Temple's bound or Lehmann's? 8 electrons in 6 orbitals of methaneselenol with its C–Se bond stretched to 4.00 Å

Methaneselenol (CH₄Se, SMILES C[SeH]), with its C–Se bond stretched from 1.96 to 4.00 Å. Bond lengths in Å: C–H5 1.09. We keep 8 electrons in 6 atom-centred combinations of RHF/def2-SVP orbitals, and freeze the other 36. They are 1 = sp(C→H5), 2 = s(H5), 3 = s(Se), 4 = pz(Se), 5 = p(C→Se), 6 = p(Se→C).
H = Σ h_pq E_pq + ½ Σ (pq|rs) (E_pq E_rs − δ_qr E_ps), where E_pq = a†_p↑ a_q↑ + a†_p↓ a_q↓. It is defined by these rounded integrals, in millihartree, with h_pq = h_qp and (pq|rs) = (qp|rs) = (rs|pq). Any others are small, and are set to zero.
h11 = −2145, h22 = −1805, h33 = −2761, h44 = −2279, h55 = −2004, h66 = −2281, h12 = −430, h13 = 1, h15 = −76, h16 = 7, h23 = −1, h25 = 23, h26 = −2, h34 = 4, h35 = 1, h36 = −79, h45 = 1, h46 = 3, h56 = 16
(11|11) = 805, (11|22) = 502, (11|33) = 128, (11|44) = 128, (11|55) = 578, (11|66) = 148, (22|22) = 807, (22|33) = 114, (22|44) = 115, (22|55) = 362, (22|66) = 128, (33|33) = 506, (33|44) = 418, (33|55) = 142, (33|66) = 406, (44|44) = 421, (44|55) = 140, (44|66) = 364, (55|55) = 583, (55|66) = 165, (66|66) = 404
(12|12) = 16, (15|15) = 59, (25|25) = 6, (34|34) = 84, (36|36) = 79, (46|46) = 23, (56|56) = 3
(11|12) = 10, (11|35) = −3, (11|36) = 18, (11|56) = −21, (22|12) = 30, (22|15) = −6, (22|25) = −25, (22|26) = −5, (22|34) = −3, (22|36) = 14, (22|56) = −6, (33|15) = 6, (33|25) = 3, (33|36) = −8, (33|56) = −7, (44|15) = 6, (44|25) = 3, (44|56) = −5, (55|12) = −9, (55|15) = 14, (55|25) = 9, (55|35) = −3, (55|36) = 22, (55|56) = −14, (66|15) = 7, (66|25) = 4, (66|36) = 14, (66|56) = −4
(12|25) = −3, (15|16) = −5, (34|46) = 4, (35|36) = −4, (36|56) = 3

The aim is a narrow proved window on the lowest singlet level. The exact low levels and their states were computed first, by diagonalization. No proof relies on them, but they were used to pose the problem, and help to choose where to start, which bounds to try or keep and when to stop. A ket such as |ud22ud⟩ is the normalized, spin-adapted configuration with those occupations n1, n2, …, where u and d are single electrons that raise and lower the running spin by ½ (Condon–Shortley phases, creators in orbital order). Numbers are shown rounded, so 0.00 need not be exactly zero, and bounds are rounded outwards. Any number whose inputs aren't all shown comes from unrounded values, and a list of the lowest or largest may stop within a tie.

Setting up
E₁ ≤ E₂ ≤ … are the levels of H on the 105 singlet configurations of 8 electrons.
Measure energies from ⟨ud22ud|H|ud22ud⟩ = −11042.5. The mean field of |ud22ud⟩, F_pq = h_pq + Σ_r n_r [(pq|rr) − ½(pr|rq)], has F11 = −40, F22 = 37.5, F33 = −752.5, F44 = −370.5, F55 = −77.5, F66 = −201.5, F12 = −419, F15 = −42.5, F25 = 31, F36 = −30 and F56 = −37.5, with the rest at most 7 in size.
The lowest diagonal energies:
  |ud22ud⟩ at 0
  ⟨ud2ud2|H|ud2ud2⟩ = F66 − F44 + ½(66|66) − (44|66) + ½(46|46) − 1.5(56|56) = −201.5 + 370.5 + ½·404 − 364 + ½·23 − 1.5·3 = 14 (pz(Se) → p(Se→C))
  ⟨uu22dd|H|uu22dd⟩ = −2(12|12) + (15|15) + (25|25) − 2(56|56) = −2·16 + 59 + 6 − 2·3 = 27
  ⟨uu2dd2|H|uu2dd2⟩ = F66 − F44 + ½(66|66) − (44|66) − 2(12|12) + (15|15) + (25|25) + ½(46|46) − 1.5(56|56) = −201.5 + 370.5 + ½·404 − 364 − 2·16 + 59 + 6 + ½·23 − 1.5·3 = 47
  |0u222d⟩ at 79.5, |0u2d22⟩ at 101.5

A trial state for E₁
Let ψ be the normalized lowest state in a trial space of selected configurations, with the mean μ (an upper bound), the residual r = (H − μ)ψ and the variance σ² = |r|². Select |ud22ud⟩. Then μ = 0.0 and σ² = 714000. Adding a configuration f, with residual r and Δ = H_ff − μ, should lower μ by the second-order gain √(Δ²/4 + r²) − Δ/2 ≈ r²/Δ. Each addition cancels its share of σ², but brings new residuals.
Candidates to add:
  |2022ud⟩ (s(H5) → sp(C→H5)): r = −607, Δ = 210.5, gain 511, share 52%
  |uu22dd⟩: r = 46, Δ = 27, gain 34, share 0.3%
  |0222ud⟩ (sp(C→H5) → s(H5)): r = −578.4, Δ = 365.5, gain 424, share 47%
Add |2022ud⟩ and |0222ud⟩, the best two of these for μ. Then μ = −704.0 and σ² = 11300. If the first level is E and the second is at least β > μ, then ⟨(H − E)(H − β)⟩ ≥ 0 gives Temple's bound E ≥ μ − σ²/(β − μ), whose last term is the loss.

How many states to follow
The eigenvalues θ₁ ≤ θ₂ ≤ … of H in a trial space of selected configurations (Ritz values) bound the levels from above. Their unit vectors φ_k, with the largest coefficient positive, have residuals r_k = (H − θ_k)φ_k outside that space. Select |ud22ud⟩, |ud2ud2⟩, |0u222d⟩, |ud2202⟩, |2022ud⟩, |0222ud⟩, |202ud2⟩ and |022ud2⟩. Their matrix's lower triangle:
  |ud22ud⟩: 0
  |ud2ud2⟩: −3, 14
  |0u222d⟩: 28, 0, 79.5
  |ud2202⟩: −46, 1.4, 0, 201.5
  |2022ud⟩: −606.7, 0, 0, 0, 210.5
  |0222ud⟩: −578.4, 0, −23, 0, 16, 365.5
  |202ud2⟩: 0, −607, 0, 0, −3, 0, 231.5
  |022ud2⟩: 0, −578, 0, 0, 0, −3, 16, 372.5
The lowest Ritz values are −706.1, −688.9, 77.7, 201.5 and 273.9, and |r₁|² = 12300. As no β can pass θ₂, Temple's bound for φ₁ must lose at least 12300/17.2 = 710. Lehmann's bound is Temple's for m states at once. If level m + 1 is at least β > θ_m, then levels 1 to m are at least the eigenvalues, in order, of the matrix L_kl = θ_k δ_kl − r_k·r_l/√((β − θ_k)(β − θ_l)).
Up to E₅, the exact levels have gaps of over 25 above E₁, E₂ and E₃. A proof was sought for each. To show Lehmann's bound, the gap above E₃ was picked, by comparing the results for two or more states, leaving out any that needed a longer proof. So follow three states.

A lower bound on E₄
Onsager's argument, a short sum of squares and the bootstrap with a penalty were tried first, without success. Gershgorin's theorem, with positive weights w, comes from a square (w_g c_f ± w_f c_g)² in the amplitudes of each two coupled configurations. Outside a chosen model space, it puts H above the diagonal matrix G_f = H_ff − R_f/w_f, with R_f = Σ |H_fg| w_g over the others outside. If the model space has m configurations, then by min-max level m + 1 is at least the lowest row G_f.
Take |ud22ud⟩, |ud2ud2⟩ and |ud2202⟩ as the model space. Equal weights give:
  |uu22dd⟩: 27 − (62 to |2u220d⟩ + 59 to |u0222d⟩ + 42 to |0u222d⟩ + 85 to 12 others) = −221
  |uu2dd2⟩: 47 − (61 to |2u2d02⟩ + 60 to |u02d22⟩ + 40.4 to |0u2d22⟩ + 92.3 to 12 others) = −207
  |udu2d2⟩: 382 − (606.7 to |20u2d2⟩ + 578.4 to |02u2d2⟩ + 45.9 to |uud2d2⟩ + 182.3 to 17 others) = −1031.3
  |ud2220⟩: 449.5 − (619.4 to |202220⟩ + 591 to |022220⟩ + 79 to |ud0222⟩ + 127 to 11 others) = −967
The other 98 rows are at least −852. So E₄ ≥ −1032. No weights can lift every row above a configuration's second-order energy, the lowest root of t = H_ff − Σ H_fg²/(H_gg − t), since each neighbour g needs w_g ≥ |H_fg| w_f/(H_gg − t). The lowest root, for |udu2d2⟩, is t = 382 − 607²/(598.5 − t) − 578²/(741.5 − t) − 46²/(415 − t) − … = −332. The true limit for weights is −363 (computed), the lowest level outside the model space if every coupling is made negative. To reach a target t, start at w = 1 and keep raising each weight to the first whole number above R_f/(H_ff − t).
Take the target t = −370, which bisection finds to be the highest multiple of 10 that weights of up to 99 reach. 10 rows fall short, the worst needing 1413/752 = 1.9 for |udu2d2⟩, 1416/819.5 = 1.7 for |ud2220⟩ and 1326/844.5 = 1.6 for |ud2u2d⟩. The weights settle at 63 for |0u222d⟩; 62 for |udu2d2⟩; 55 for |u0222d⟩; 41 for |20u2d2⟩; 39 for |ud2220⟩; 34 for |02u2d2⟩; 26 for |022220⟩; 2 to 23 for 50 more; 1 elsewhere. For example:
  |0u222d⟩: 79.5 − (448·55 to |u0222d⟩ + 59·22 to |2u220d⟩ + 2257 to 12 others)/63 = −368
  |udu2d2⟩: 382 − (607·41 to |20u2d2⟩ + 578·34 to |02u2d2⟩ + 1960 to 18 others)/62 = −368
So E₄ ≥ −370.

Trial states for E₁
Select |ud22ud⟩, |ud2ud2⟩, |0u222d⟩, |ud2202⟩, |2022ud⟩, |0222ud⟩, |202ud2⟩ and |022ud2⟩, and follow three states. Then θ = (−706.09, −688.9, 77.7) and |r|² = (12300, 6540, 206000). Here φ₁ = 0.75|ud22ud⟩ + 0.49|2022ud⟩ + 0.40|0222ud⟩ + 0.13|ud2ud2⟩ + …; φ₂ = 0.75|ud2ud2⟩ + 0.49|202ud2⟩ + 0.40|022ud2⟩ − 0.13|ud22ud⟩ + …; φ₃ = 1.00|0u222d⟩ + 0.07|0222ud⟩ − 0.02|2022ud⟩ + …. With β = −370, which isn't above θ₃, there's no bound yet.
Large residuals:
  |2u2d02⟩: H_ff = 169.5, r₁ = 7.6, r₂ = 0.75·31 + 0.49·40 = 43, r₃ = −0.03
  |202202⟩: H_ff = 242.5, r₁ = −0.49·64 − 0.038·594 + 0.087·1.4 = −54, r₂ = 11, r₃ = 2.2
  |ud2220⟩: H_ff = 449.5, r₁ = −0.75·60 + 0.038·3 − 0.015·7 = −45, r₂ = 8.0, r₃ = 7.2
  |ud2u2d⟩: H_ff = 474.5, r₁ = 4.8, r₂ = 0.75·41.5 + 0.13 = 31, r₃ = 0.00
  |uu2dd2⟩: H_ff = 47, r₁ = −6.1, r₂ = −0.753·46 = −35, r₃ = 0.00
  |u0222d⟩: H_ff = 192.5, r₁ = −2.2, r₂ = 0.36, r₃ = −0.997·448 − 0.024·31 + 0.074·3 + 0.0033·34 = −447
Add all but |ud2u2d⟩ and |uu2dd2⟩, the best four of these for θ₃. Then θ = (−712.997, −691.3, −367.0) and |r|² = (14100, 5840, 154000).
Large residuals:
  |202220⟩: H_ff = 829.5, r₁ = −62, r₂ = 8.1, r₃ = 11
  |u22d02⟩: H_ff = 430.5, r₁ = −6.2, r₂ = −48, r₃ = −0.33
  |uu2dd2⟩: H_ff = 47, r₁ = −4.2, r₂ = −32, r₃ = −0.16
  |022202⟩: H_ff = 736.5, r₁ = −65, r₂ = 11, r₃ = −388
Add |202220⟩ and |022202⟩, the best two of these for the window on E₁. Then θ = (−720.7, −691.4, −500.9) and |r|² = (7050, 5650, 3080). With β = −370, L11 = −720.719 − 7055/350.72 = −740.83, L22 = −691.44 − 5647/321.4 = −709.01, L33 = −500.9 − 3077/131 = −524.39, L12 = 152/√(350.72·321.4) = 0.45, L13 = 2200/√(350.72·131) = 10.3 and L23 = −251/√(321.4·131) = −1.2. Its eigenvalues give E₁ ≥ −741.4, E₂ ≥ −709.1 and E₃ ≥ −523.9. Choosing by |r₂| gives θ = (−713.1, −695.0, −367.0), |r|² = (14000, 2730, 154000), no bound. From here, aim for a window of at most 2 on E₁.
The largest |r| are 53 on |022220⟩, 48 on |u22d02⟩ and 40 on |2u220d⟩. Totals above each cut:
  above 30: seven configurations, gain 5.5, 4.3, 2.3, share 81%, 77%, 65%
  above 20: 10 configurations, gain 6.1, 4.8, 3.4, share 90%, 90%, 94%
  above 10: 14 configurations, gain 6.4, 5.0, 3.5, share 95%, 94%, 97%
  above 5: 26 configurations, gain 6.6, 5.2, 3.5, share 99.5%, 99.2%, 99.8%
Here the gains are second-order estimates, and the shares are parts of |r|², for each state in turn. This step's goal is to bring the window on E₁ below 1.8. Of the cuts on |r| that were tried (50, 30, 20 and 10), take the highest that meets the goal. Add all above 10, and then any whose new residuals are above it, which takes the trial space from 14 to 35 configurations. Then θ = (−729.870, −699.474, −506.401) and |r|² = (125, 125, 54.4). With β = −370, L11 = −729.8703 − 125/360 = −730.218, L22 = −699.47423 − 124.81/329.47 = −699.8531, L33 = −506.4009 − 54.4/136.4 = −506.800, L12 = −4.35/√(360·329.47) = −0.013, L13 = 48.8/√(360·136.4) = 0.22 and L23 = −4.47/√(329.47·136.4) = −0.021. Its eigenvalues give E₁ ≥ −730.219, E₂ ≥ −699.854 and E₃ ≥ −506.800.

Result
Here φ₁ = 0.73|ud22ud⟩ + 0.48|2022ud⟩ + 0.39|0222ud⟩ + 0.15|ud2202⟩ + …; φ₂ = 0.76|ud2ud2⟩ + 0.49|202ud2⟩ + 0.40|022ud2⟩ − 0.07|ud2u2d⟩ + …; φ₃ = 0.72|ud2202⟩ + 0.57|202202⟩ + 0.32|022202⟩ − 0.15|ud22ud⟩ + ….
So E₁ lies in [−730.219, −729.87], a window of 0.349. Also E₂ lies in [−699.854, −699.474] and E₃ lies in [−506.8, −506.4]. Diagonalization gives E₁ = −729.990, E₂ = −699.589, E₃ = −506.468 and E₄ = −339 (computed). Even with the exact E₂ as β, Temple's bound for φ₁ would lose 125/30.3 = 4.1.